Density-matrix bounds for cyanogen iodide (ICN) as the C–N bond stretches, (8e, 7o)

The model geometry is linear, with these bond lengths in Å: C–I 2.00; C–N 1.16. From there C–N is set to r = 1, 1.16, 1.4, 1.7, 2, 2.3 and 2.9 Å, the pieces moving rigidly. At each point H is the Coulomb Hamiltonian of 8 electrons in the 7 natural orbitals of a ¹A₁ CASSCF/def2-SVP (core potential on I) solution, with 15 inner orbitals (8 a₁, 1 a₂, 3 b₁, 3 b₂) kept full. This finite model is defined by its integrals in double precision, and its lower bounds say nothing about the continuum.

Orbitals at 1.16 Å (C2v labels; main atomic weights):
1 (a₁): mainly s (σ); N 2s 77%, C 2p 12%
2 (a₁): σ(C–N); N 2p 65%, C 2p 17%
3 (b₁), 4 (b₂): π(C–N); N 2p 52%, C 2p 47%
5 (b₁), 6 (b₂): π*(C–N); C 2p 50%, N 2p 47%
7 (a₁): σ*(C–N); C 2s 37%, N 2p 24%, N 2s 17%

E(r) is H's lowest singlet eigenvalue, in millihartree (mEh) from −388.855 hartree. The correlation energy will mean its depth below the restricted Hartree–Fock solution of H that is reached from Φ, the closed-shell determinant of these orbitals with most weight in that state. How do the lower bounds hold up along this path, and do MP2 or coupled cluster fall below them?

Energy bounds are rounded outwards (lower ones down, upper ones up), and MP2, CCSD and CCSD(T) energies towards E. The bounds' gaps, and the percentages that follow, come from the printed numbers.

⟨H⟩ is linear in the one- and two-electron density matrices (the moments), so its minimum under conditions that every state obeys is a lower bound, here certified in interval arithmetic. The minimizing moments are called the optimum. With annihilators a, occupations n = a†a and their total N, ⟨B†B⟩ ≥ 0 for any linear combination B of monomials aa (D), a†a† (Q) or a†a (G). For aaa (T1) or a†aa (T2), the three-electron terms cancel in ⟨B†B + BB†⟩ ≥ 0. The moments are spin-invariant, and obey the sum rules ⟨X(N − 8)⟩ = ⟨XS_z⟩ = 0 for X = 1 or a†a.

Full CI gives the trial state Ψ (¹A₁), which is numerically exact, so the gaps below are the lower bounds' own slack.
r | natural occupations | weight of Φ | correlation energy | E ≤
1 Å | 1.99 1.99 1.96 1.96 0.04 0.04 0.01 | 0.95 | 101 | −36.931
1.16 Å | 1.99 1.98 1.94 1.94 0.06 0.06 0.02 | 0.93 | 130 | −129.326
1.4 Å | 1.99 1.96 1.89 1.89 0.12 0.12 0.04 | 0.87 | 181 | −62.89
1.7 Å | 1.99 1.90 1.75 1.75 0.25 0.25 0.10 | 0.73 | 247 | 70.00
2 Å | 1.99 1.76 1.49 1.49 0.52 0.52 0.24 | 0.48 | 276 | 156.00
2.3 Å | 2.00 1.52 1.23 1.23 0.77 0.77 0.48 | 0.24 | 314 | 192.639
2.9 Å | 2.00 1.20 1.05 1.05 0.95 0.95 0.80 | 0.10 | 407 | 208.041

Lower bounds, with each gap as a share of the correlation energy:
r | DQ | DQG | DQG+T1 | DQG+T1+T2
1 Å | −445 (404%) | −41.68 (4.7%) | −39.58 (2.6%) | −37.342 (0.41%)
1.16 Å | −703 (441%) | −136.26 (5.3%) | −133.61 (3.3%) | −130.169 (0.65%)
1.4 Å | −944 (487%) | −74.95 (6.7%) | −71.22 (4.6%) | −64.94 (1.1%)
1.7 Å | −1195 (512%) | 51.73 (7.4%) | 56.47 (5.5%) | 65.68 (1.7%)
2 Å | −1412 (568%) | 135.7 (7.4%) | 143.93 (4.4%) | 151.53 (1.6%)
2.3 Å | −1598 (570%) | 178.66 (4.5%) | 186.94 (1.8%) | 191.013 (0.52%)
2.9 Å | −1856 (507%) | 205.37 (0.66%) | 207.778 (0.065%) | 207.995 (0.011%)
mean seconds | 0.06 | 0.1 | 0.2 | 0.9

Next is the DQG optimum, uncertified. An eigenvalue is the least value of a condition's mean square over B with coefficients of norm 1 (– if above −10⁻⁵).
r | DQG gap | largest difference from Ψ's occupations | T1 eigenvalue | T2 eigenvalue | gap closed by T1
1 Å | 4.749 | 0.0038 | −0.0030 | −0.0041 | 44%
1.16 Å | 6.934 | 0.0076 | −0.0045 | −0.0058 | 38%
1.4 Å | 12.06 | 0.017 | −0.0077 | −0.011 | 31%
1.7 Å | 18.27 | 0.0058 | −0.020 | −0.028 | 26%
2 Å | 20.3 | 0.024 | −0.052 | −0.060 | 41%
2.3 Å | 13.979 | 0.083 | −0.078 | −0.091 | 59%
2.9 Å | 2.671 | 0.054 | −0.072 | −0.087 | 90%

At 1.16 Å, Ψ has the leading weights |2222000⟩ 0.930, |2211110⟩ 0.019, |2202200⟩ 0.015 (digits are occupations of that point's natural orbitals, in order). The DQG optimum violates T2, for example on orbitals 1 [mainly s (σ)] and 7 [σ*(C–N)]. For B = a†₁↓a₇↓a₁↑ (braces are anticommutators), {B†, B} = n₁↑(1−n₁↓)n₇↓ + (1−n₁↑)n₁↓(1−n₇↓) = n₁↓ − n₁↑n₁↓ + n₁↑n₇↓ − n₁↓n₇↓ has the mean 0.0006 in Ψ, but −0.0005 in that optimum. Alone, this inequality gives E ≥ −136.17, closing 1.3% of the gap.

That optimum also violates T1, for example on orbitals 2 [σ(C–N)], 5, 6 [π*(C–N)] and 7 [σ*(C–N)]. Take B₁ = a₆↓a₆↑a₂↑, B₂ = a₅↓a₅↑a₂↑ and B₃ = a₇↓a₇↑a₂↑.
rounded mean of | Ψ | DQG
{B₁†, B₁} = n₂↑n₆↑n₆↓ + (1−n₂↑)(1−n₆↑)(1−n₆↓) = 1 − n₂↑ − n₆↑ − n₆↓ + n₂↑n₆↑ + n₂↑n₆↓ + n₆↑n₆↓ | 0.0231 | 0.0251
{B₂†, B₂} = n₂↑n₅↑n₅↓ + (1−n₂↑)(1−n₅↑)(1−n₅↓) | 0.0231 | 0.0251
{B₃†, B₃} = n₂↑n₇↑n₇↓ + (1−n₂↑)(1−n₇↑)(1−n₇↓) | 0.0015 | 0.0009
{B₁†, B₂} = [n₂↑ + (1−n₂↑)]a†₆↑a†₆↓a₅↓a₅↑ = a†₆↑a†₆↓a₅↓a₅↑ | 0.0049 | 0.0013
{B₁†, B₃} = [n₂↑ + (1−n₂↑)]a†₆↑a†₆↓a₇↓a₇↑ = a†₆↑a†₆↓a₇↓a₇↑ | 0.0030 | 0.0048
{B₂†, B₃} = [n₂↑ + (1−n₂↑)]a†₅↑a†₅↓a₇↓a₇↑ = a†₅↑a†₅↓a₇↓a₇↑ | 0.0030 | 0.0048
For B = B₁ + B₂ − 4B₃, the last column gives ⟨B†B + BB†⟩ = 0.0251 + 0.0251 + 16×0.0009 + 2×0.0013 − 8×0.0048 − 8×0.0048 = −0.0096, against 0.0320 in Ψ. Alone, this 3×3 block gives E ≥ −136.22, closing 0.6% of the gap.

At 2 Å, where the DQG gap is largest in mEh, Ψ has the leading weights |2222000⟩ 0.480, |2211110⟩ 0.102, |2202200⟩ 0.101. The DQG optimum violates T1, for example on orbitals 2 [σ(C–N)], 3 [π(C–N)], 5, 6 [π*(C–N)] and 7 [σ*(C–N)]. Take B₁ = a₇↑a₆↑a₃↓ and B₂ = a₆↑a₅↑a₂↓.
rounded mean of | Ψ | DQG
{B₁†, B₁} = n₃↓n₆↑n₇↑ + (1−n₃↓)(1−n₆↑)(1−n₇↑) = 1 − n₃↓ − n₆↑ − n₇↑ + n₃↓n₆↑ + n₃↓n₇↑ + n₆↑n₇↑ | 0.166 | 0.204
{B₂†, B₂} = n₂↓n₅↑n₆↑ + (1−n₂↓)(1−n₅↑)(1−n₆↑) | 0.087 | 0.013
{B₁†, B₂} = −[n₆↑ + (1−n₆↑)]a†₃↓a†₇↑a₅↑a₂↓ = −a†₃↓a†₇↑a₅↑a₂↓ | −0.090 | −0.074
In the last column the cross term's size exceeds the Cauchy–Schwarz limit √(0.204×0.013) = 0.051. For B = B₁ + 2B₂, ⟨B†B + BB†⟩ = 0.204 + 4×0.013 − 4×0.074 = −0.040, against 0.154 in Ψ. Alone, this 2×2 block gives E ≥ 135.9, closing 1.0% of the gap.

That optimum also violates T2, for example on orbitals 3, 4 [π(C–N)], 5, 6 [π*(C–N)] and 7 [σ*(C–N)]. Take B₁ = a†₇↓a₄↑a₃↑ and B₂ = a†₇↓a₆↑a₅↑.
rounded mean of | Ψ | DQG
{B₁†, B₁} = n₃↑n₄↑(1−n₇↓) + (1−n₃↑)(1−n₄↑)n₇↓ = n₇↓ + n₃↑n₄↑ − n₃↑n₇↓ − n₄↑n₇↓ | 0.522 | 0.522
{B₂†, B₂} = n₅↑n₆↑(1−n₇↓) + (1−n₅↑)(1−n₆↑)n₇↓ | 0.058 | 0.001
{B₁†, B₂} = [(1−n₇↓) + n₇↓]a†₃↑a†₄↑a₆↑a₅↑ = a†₃↑a†₄↑a₆↑a₅↑ | −0.051 | −0.090
In the last column the cross term's size exceeds the Cauchy–Schwarz limit √(0.522×0.001) = 0.023. For B = B₁ + 4B₂, ⟨B†B + BB†⟩ = 0.522 + 16×0.001 − 8×0.090 = −0.182, against 1.042 in Ψ. Alone, this 2×2 block gains next to nothing.

At 2.9 Å, Ψ has the leading weights |2211110⟩ 0.109, |2222000⟩ 0.099, |2112101⟩ 0.084. The DQG optimum violates T1, for example on orbitals 2 [σ(C–N)], 3, 4 [π(C–N)], 5, 6 [π*(C–N)] and 7 [σ*(C–N)]. Take B₁ = a₆↓a₃↑a₂↑, B₂ = a₇↓a₆↑a₅↑ and B₃ = a₇↓a₄↑a₃↑, with {B₁†, B₂} = 0.
rounded mean of | Ψ | DQG
{B₁†, B₁} = n₂↑n₃↑n₆↓ + (1−n₂↑)(1−n₃↑)(1−n₆↓) = 1 − n₂↑ − n₃↑ − n₆↓ + n₂↑n₃↑ + n₂↑n₆↓ + n₃↑n₆↓ | 0.275 | 0.339
{B₂†, B₂} = n₅↑n₆↑n₇↓ + (1−n₅↑)(1−n₆↑)(1−n₇↓) | 0.287 | 0.239
{B₃†, B₃} = n₃↑n₄↑n₇↓ + (1−n₃↑)(1−n₄↑)(1−n₇↓) | 0.263 | 0.096
{B₁†, B₃} = −[n₃↑ + (1−n₃↑)]a†₂↑a†₆↓a₇↓a₄↑ = −a†₂↑a†₆↓a₇↓a₄↑ | −0.214 | −0.177
{B₂†, B₃} = [n₇↓ + (1−n₇↓)]a†₅↑a†₆↑a₄↑a₃↑ = a†₅↑a†₆↑a₄↑a₃↑ | 0.111 | 0.135
For B = B₁ − B₂ + 2B₃, the last column gives ⟨B†B + BB†⟩ = 0.339 + 0.239 + 4×0.096 − 4×0.177 − 4×0.135 = −0.286, against 0.314 in Ψ. Alone, this 3×3 block, the better of two tried, gives E ≥ 205.44, closing 2.6% of the gap.

MP2, CCSD (iterated from the CISD amplitudes) and CCSD(T) are floating-point values for the same H, on the restricted Hartree–Fock solution that Φ relaxes to. A value below a lower bound is marked with the first rung that shows it. A – means that the method was not run, the reference being too poor, or did not converge. Unmarked values lie above E.
r | HOMO–LUMO gap (hartree) | MP2 | CCSD | CCSD(T)
1 Å | 1.03 | −29.3 | −35.98 | −36.30
1.16 Å | 0.83 | −124.9 | −127.40 | −127.84
1.4 Å | 0.61 | −72.5 < DQG+T1 | −57.8 | −58.7
1.7 Å | 0.45 | 151.5 | 80.5 | 56.4 < DQG+T1
2 Å | 0.36 | 313.6 | 180.5 | 26.3 < DQG
2.3 Å | 0.27 | 368.7 | 248.1 | 155.6 < DQG
2.9 Å | 0.20 | 354.9 | – | –
MP2 is below this H's exact energy at 1.4 Å, by at least −64.94 − (−72.5) = 7.56 mEh (4.2% of the correlation energy). CCSD(T) is below this H's exact energy at 1.7 Å, 2 Å and 2.3 Å, at 2 Å by at least 151.53 − 26.3 = 125.23 mEh (45% of the correlation energy).

One point's lower bound and another's upper bound enclose E(2.9 Å) − E(1.16 Å), which the trial energies put at 337.367.
conditions | at least | at most | width over that
DQG | 205.37 − (−129.326) = 334.696 | 208.041 − (−136.26) = 344.301 | 2.8%
DQG+T1 | 207.778 − (−129.326) = 337.104 | 208.041 − (−133.61) = 341.651 | 1.3%
DQG+T1+T2 | 207.995 − (−129.326) = 337.321 | 208.041 − (−130.169) = 338.21 | 0.26%
DQG proves that 1.16 Å is the lowest of these points in this orbital space, whereas DQ cannot rule out 1 Å, 1.4 Å, 1.7 Å, 2 Å, 2.3 Å or 2.9 Å.